Lehmann's bounds on two ¹A₁ levels of LiH₃⁴⁺ (regular tetrahedron, R = 1.5 bohr)

Two electrons move in the continuum around fixed nuclei: Li, H(1), H(2) and H(3) form a regular tetrahedron of edge R, where R = 1.5. In atomic units Ĥ = h₁ + h₂ + 1/r₁₂, with h = −∇²/2 − 3/r_Li − 1/r_H(1) − 1/r_H(2) − 1/r_H(3). Energies omit the nuclear repulsion, 3·1/1.5 + 3·3/1.5 = 8. The point group is C3v, with Li at (0, 0, 0.61), H(1) at (0.87, 0, −0.61), H(2) at (−0.43, 0.75, −0.61) and H(3) at (−0.43, −0.75, −0.61). In the sector ¹A₁ (totally symmetric), the levels are E₀ ≤ E₁ ≤ …, with each multiplet counted once. Enclose the lowest few together.

Energy bounds are rounded outwards (lower ones and ρ down, upper ones up), and certified gaps are rounded up. The height above E₀ and its percentage come from the printed bounds.

The states of h below −1.46 are counted by the eigenvalues above 1 of its Birman–Schwinger kernel. Expanding that in 1540 Sturmians, with a bound on the rest, shows that eigenvalue number 14 is at most 0.94, so there are only 13: 5×a₁ + 4×e. Gaussian orbitals |i⟩ approximate those, and 2×a₁ + 2×e more, marked °, allow for correlation. Bounds on their residuals prove h ≥ Σ eᵢ|i⟩⟨i| − 1.46(1 − P), where P projects on all 19. These are the main ones used below, with their radius about the centre of charge, their mean inverse distance from each kind of centre (which shows where they sit) and their e:

orbital | √⟨r²⟩ | ⟨1/r_Li⟩ | ⟨1/r_H(1)⟩ | e
1a₁ | 0.802 | 2.95 | 0.69 | −6.538
2a₁ | 1.18 | 0.96 | 1.02 | −3.865
3a₁ | 1.95 | 0.86 | 0.48 | −2.434
4a₁ | 2.0 | 0.67 | 0.64 | −2.040
5a₁ | 2.5 | 0.54 | 0.49 | −1.748
6a₁° | 1.8 | 1.66 | 0.58 | −1.081

Without repulsion a configuration has its bare energy, the sum of its e. A state with an electron outside P is only known to lie above −6.538 − 1.46 = −7.998, a ceiling on every bound from these orbitals. Bazley's projection restores part of the repulsion: by Cauchy–Schwarz, 1/r₁₂ is at least the operator that is (Q r₁₂ Q)⁻¹ on a set Q of configurations and 0 elsewhere, so that replacement lowers every level.

Alone in Q, a configuration is lifted by 1/⟨r₁₂⟩, which is less than its true ⟨1/r₁₂⟩, while the others stay at their bare energies. The lowest few are:

sector | configuration | bare | ⟨r₁₂⟩ | bare + 1/⟨r₁₂⟩ | ⟨1/r₁₂⟩
¹A₁ | (1a₁)² | −6.538 − 6.538 = −13.076 | 0.7453 | −11.73 | 1.84
¹A₁ | 1a₁ 2a₁ | −6.538 − 3.865 = −10.403 | 1.416 | −9.70 | 0.963
¹A₁ | 1a₁ 3a₁ | −6.538 − 2.434 = −8.972 | 1.668 | −8.37 | 0.835
¹A₁ | 1a₁ 4a₁ | −6.538 − 2.040 = −8.578 | 2.127 | −8.11 | 0.665
¹A₁ | 1a₁ 5a₁ | −6.538 − 1.748 = −8.286 | 2.473 | −7.88 | 0.520
¹A₁ | (2a₁)² | −3.865 − 3.865 = −7.730 | 1.417 | −7.02 | 0.920
¹A₁ | 1a₁ 6a₁° | −6.538 − 1.081 = −7.619 | 1.383 | −6.90 | 1.37

That projection supplies a ρ ≤ Eₙ. Take the lowest n Ritz functions ψ of K correlated Gaussians, with upper bounds λ and residuals r = (Ĥ − λ)ψ. If their matrix of (Ĥ − x)(Ĥ − ρ) has k negative eigenvalues, then at least k levels lie between x and ρ, so Eₙ₋ₖ > x. That is Lehmann's bound. Even with half its kinetic energy, h is certified to stay above −12. So with T the electrons' kinetic energy and any s > 0, Ĥ + c ≥ (T + s)/2 for c = 24 + s/2. Dividing the product by Ĥ + c gives a weighted bound, in which (ρ + c)μ takes the place of ‖r‖² when x is near λ, for a certified μ ≥ 2⟨r|(T + s)⁻¹|r⟩. For comparison, "one by one" estimates the gap from applying that to single functions from the top down, each taking as its ρ the better of the result for the level above and Bazley's bound on it.

¹A₁ has 7·8/2 (a₁⊗a₁) + 6·7/2 (e⊗e) = 49 configurations. With Q made from the lowest orbitals:

orbitals | size of Q | E₀ ≥ | E₁ ≥ | E₂ ≥
1 | 1 | −11.735 | −10.403 | −8.972
2 | 3 | −11.701 | −9.653 | −8.972
4 | 4 | −11.696 | −9.648 | −8.972
5 | 7 | −11.672 | −9.644 | −8.578
8 | 13 | −11.662 | −9.618 | −8.342
13 | 25 | −11.654 | −9.608 | −8.338
16 | 36 | −11.609 | −9.602 | −8.290
19 | 49 | −11.542 | −9.557 | −8.280

Take n = 2, ρ = −8.28, s = 5 and c = 26.5. In brackets is each Ritz value's gap to its weighted lower bound, with both rounded outwards:

K | λ₀ | λ₁ | seconds
4 | −11.224 (3.442) | −9.247 (3.889) | 0.4
8 | −11.348 (0.664) | −9.415 (1.704) | 0.9
16 | −11.390 (0.129) | −9.470 (0.440) | 2.3
32 | −11.398 (0.023) | −9.483 (0.074) | 5.8
64 | −11.3998 (0.0025) | −9.4849 (0.0082) | 17
128 | −11.39996 (0.00027) | −9.4851 (0.0012) | 65

At K = 128, the certified gaps compare with the estimates from the matrix's diagonal alone:

level | ‖r‖²/(ρ − λ) | unweighted gap | μ(ρ + c)/(ρ − λ) | weighted gap | one by one
E₀ | 0.941/3.11996 ≈ 0.30 | 0.32 | 4.40×10⁻⁵·18.22/3.11996 ≈ 0.00026 | 0.00027 | 0.00039
E₁ | 0.728/1.2051 ≈ 0.60 | 0.60 | 7.12×10⁻⁵·18.22/1.2051 ≈ 0.0011 | 0.0012 | 0.0011

level | leading configurations (uncertified) | best enclosure | height above E₀
E₀ | (1a₁)² 95% | [−11.40023, −11.39996] | —
E₁ | 1a₁ 2a₁ 93% | [−9.4863, −9.4851] | [1.91366, 1.91513] (±0.038%)